Ground-state bootstrap of a loop of three Josephson junctions

Superconducting islands 1 and 2 and the ground, 0, are joined by the junctions 1–0, 1–2 (two pairs at a time) and 2–0 (area 0.75). A junction of the default area, 1, has capacitance C and Josephson energy 2, in units of e²/2C. A further capacitance 2C joins 1–2. H = 4nᵀc⁻¹n + V, where c is the capacitance matrix in units of C, nⱼ = −i ∂/∂φⱼ counts Cooper pairs, with no cut-off, and
  V = −2 cos φ₁ − 1.5 cos φ₂ − 2 cos(2φ₁ − 2φ₂).
Bound the ground energy E₀ on both sides.

Bounds are rounded outwards (lower ones down, upper ones up). Gaps and growth factors come from the printed numbers.

Here c = [4, −3; −3, 3.75], so the charging energy is (15n₁² + 24n₁n₂ + 16n₂²)/6. The ground state is invariant under (φ₁, φ₂) → (−φ₁, −φ₂). For an angle θ, write i[H, θ] = 2κm with [θ, m] = i, and V′ = i[m, V]. The stationarity of m sin tθ is the recursion 2κt⟨m cos tθ m⟩ = ⟨V′ sin tθ⟩ − ½κt³⟨cos tθ⟩. For instance, at t = 1:
  θ = 2φ₁ − 2φ₂: κ = 14/3, m = (3n₁ − 4n₂)/14, V′ = (3 sin φ₁ − 3 sin φ₂ + 14 sin(2φ₁ − 2φ₂))/7
    ⟨m cos θ m⟩ = (42 + 9⟨cos(2φ₁ − φ₂)⟩ + 9⟨cos(φ₁ − 2φ₂)⟩ − 98⟨cos(2φ₁ − 2φ₂)⟩ − 9⟨cos(3φ₁ − 2φ₂)⟩ − 9⟨cos(2φ₁ − 3φ₂)⟩ − 42⟨cos(4φ₁ − 4φ₂)⟩)/392
  θ = φ₁: κ = 2.5, m = n₁ + 0.8n₂, V′ = 2 sin φ₁ + 1.2 sin φ₂ + 0.8 sin(2φ₁ − 2φ₂)
    ⟨m cos θ m⟩ = 0.2 − 0.25⟨cos φ₁⟩ − 0.2⟨cos 2φ₁⟩ − 0.12⟨cos(φ₁ + φ₂)⟩ + 0.12⟨cos(φ₁ − φ₂)⟩ + 0.08⟨cos(φ₁ − 2φ₂)⟩ − 0.08⟨cos(3φ₁ − 2φ₂)⟩
  θ = φ₂: κ = 8/3, m = 0.75n₁ + n₂, V′ = 1.5 sin φ₁ + 1.5 sin φ₂ − sin(2φ₁ − 2φ₂)
    ⟨m cos θ m⟩ = (9 − 16⟨cos φ₂⟩ − 9⟨cos(φ₁ + φ₂)⟩ + 9⟨cos(φ₁ − φ₂)⟩ − 9⟨cos 2φ₂⟩ + 6⟨cos(2φ₁ − φ₂)⟩ − 6⟨cos(2φ₁ − 3φ₂)⟩)/64

For a real periodic F, H is the local energy ε = (H exp F)/exp F plus a positive form in the operators ∂ⱼ − ∂ⱼF. Take
  F = 0.4 cos φ₁ + 0.3 cos φ₂ + 0.3 cos(2φ₁ − 2φ₂)
  ∂₁F = −0.4 sin φ₁ − 0.6 sin(2φ₁ − 2φ₂)
  ∂₂F = −0.3 sin φ₂ + 0.6 sin(2φ₁ − 2φ₂)
  ε = −0.53 − cos φ₁ − 0.7 cos φ₂ + 0.2 cos 2φ₁ + 0.24 cos(φ₁ + φ₂) − 0.24 cos(φ₁ − φ₂) + 0.12 cos 2φ₂ − 0.12 cos(2φ₁ − φ₂) − 0.12 cos(φ₁ − 2φ₂) − 0.6 cos(2φ₁ − 2φ₂) + 0.12 cos(3φ₁ − 2φ₂) + 0.12 cos(2φ₁ − 3φ₂) + 0.21 cos(4φ₁ − 4φ₂)
A sum of squares proves ε ≥ −2.42, so E₀ ≥ −2.42. With more harmonics,
  F = 0.49 cos φ₁ + 0.38 cos φ₂ − 0.03 cos(φ₁ + φ₂) + 0.47 cos(φ₁ − φ₂) + 0.26 cos(2φ₁ − 2φ₂) − 0.01 cos(4φ₁ − 4φ₂)
  ε = (−94117 − 100904 cos φ₁ − 64280 cos φ₂ + 36297 cos 2φ₁ + 11688 cos(φ₁ + φ₂) − 13104 cos(φ₁ − φ₂) + 22822 cos 2φ₂ − 7938 cos(2φ₁ + φ₂) − 1990 cos(2φ₁ − φ₂) − 6384 cos(φ₁ + 2φ₂) − 1000 cos(φ₁ − 2φ₂) + 312 cos(3φ₁ − φ₂) + 495 cos(2φ₁ + 2φ₂) − 76025 cos(2φ₁ − 2φ₂) − 312 cos(φ₁ − 3φ₂) + 15288 cos(3φ₁ − 2φ₂) + 15808 cos(2φ₁ − 3φ₂) + 36848 cos(3φ₁ − 3φ₂) + 1216 cos(4φ₁ − 3φ₂) + 1176 cos(3φ₁ − 4φ₂) − 24 cos(5φ₁ − 3φ₂) − 3472 cos(4φ₁ − 4φ₂) + 24 cos(3φ₁ − 5φ₂) − 1176 cos(5φ₁ − 4φ₂) − 1216 cos(4φ₁ − 5φ₂) − 2632 cos(5φ₁ − 5φ₂) − 2912 cos(6φ₁ − 6φ₂) + 112 cos(8φ₁ − 8φ₂))/120000
Now ε ≥ −2.09, so E₀ ≥ −2.09.

At level L, an operator O combines products of up to L of V's exponentials, and of up to L − 1 with one nⱼ. Every state has ⟨O†O⟩ ≥ 0, and the ground state is stationary and has ⟨O†[H, O]⟩ ≥ 0 too. The least and greatest ⟨H⟩ that they allow bound E₀, by exactly checked semidefinite duals. The gap is from the lower bound to the best trial energy, relative to the energy gained from V, −E₀ ≈ 1.76.

L | operators | lower, from ⟨O†O⟩ alone | lower | upper | gap | seconds
1 | 9 | −2.42 | −2.19 | none | 0.24 | 0.07
2 | 39 | −1.794 | −1.7710 | 0.27 | 0.0041 | 0.6
3 | 103 | −1.7683 | −1.7638236 | −0.39 | 2.2×10⁻⁶ | 16

Trial states give E₀ ≤ −1.06 (a product state) and E₀ ≤ −1.7638197 (all |nⱼ| ≤ 15). With constraints left out at level 2:

restriction | lower | distance from the best trial energy grows by
no exponential multiplies an nⱼ | −1.836 | ×10
only multiples of one term's angle | −1.816 | ×7.3
no new operator uses 2φ₁ − 2φ₂ | −1.843 | ×11
no new operator uses φ₁ | −1.856 | ×13
no new operator uses φ₂ | −1.850 | ×12

The constraints bound other means too. The last two columns are uncertified.

mean of | certified at level 2, with ⟨H⟩ ≤ the trial energy | an optimum of ⟨O†O⟩ ≥ 0 at level 1 | product state
cos φ₁ | [0.646, 0.682] | 0.68 | 0.57
cos(2φ₁ − 2φ₂) | [0.461, 0.489] | 0.53 | 0.020
cos φ₂ | [0.614, 0.659] | 0.67 | 0.48
n₁² | [0.689, 0.767] | 0.48 | 0.20
n₁n₂ | [−0.572, −0.501] | −0.34 | 0 within 10⁻⁴
n₂² | [0.634, 0.714] | 0.44 | 0.13

Second-order perturbation theory gives −1.650, which is provably too high. The harmonic approximation min V + ½Σω, with min V ≈ −5.5 and ω ≈ 4, 4.55, gives −1.225, which is provably too high.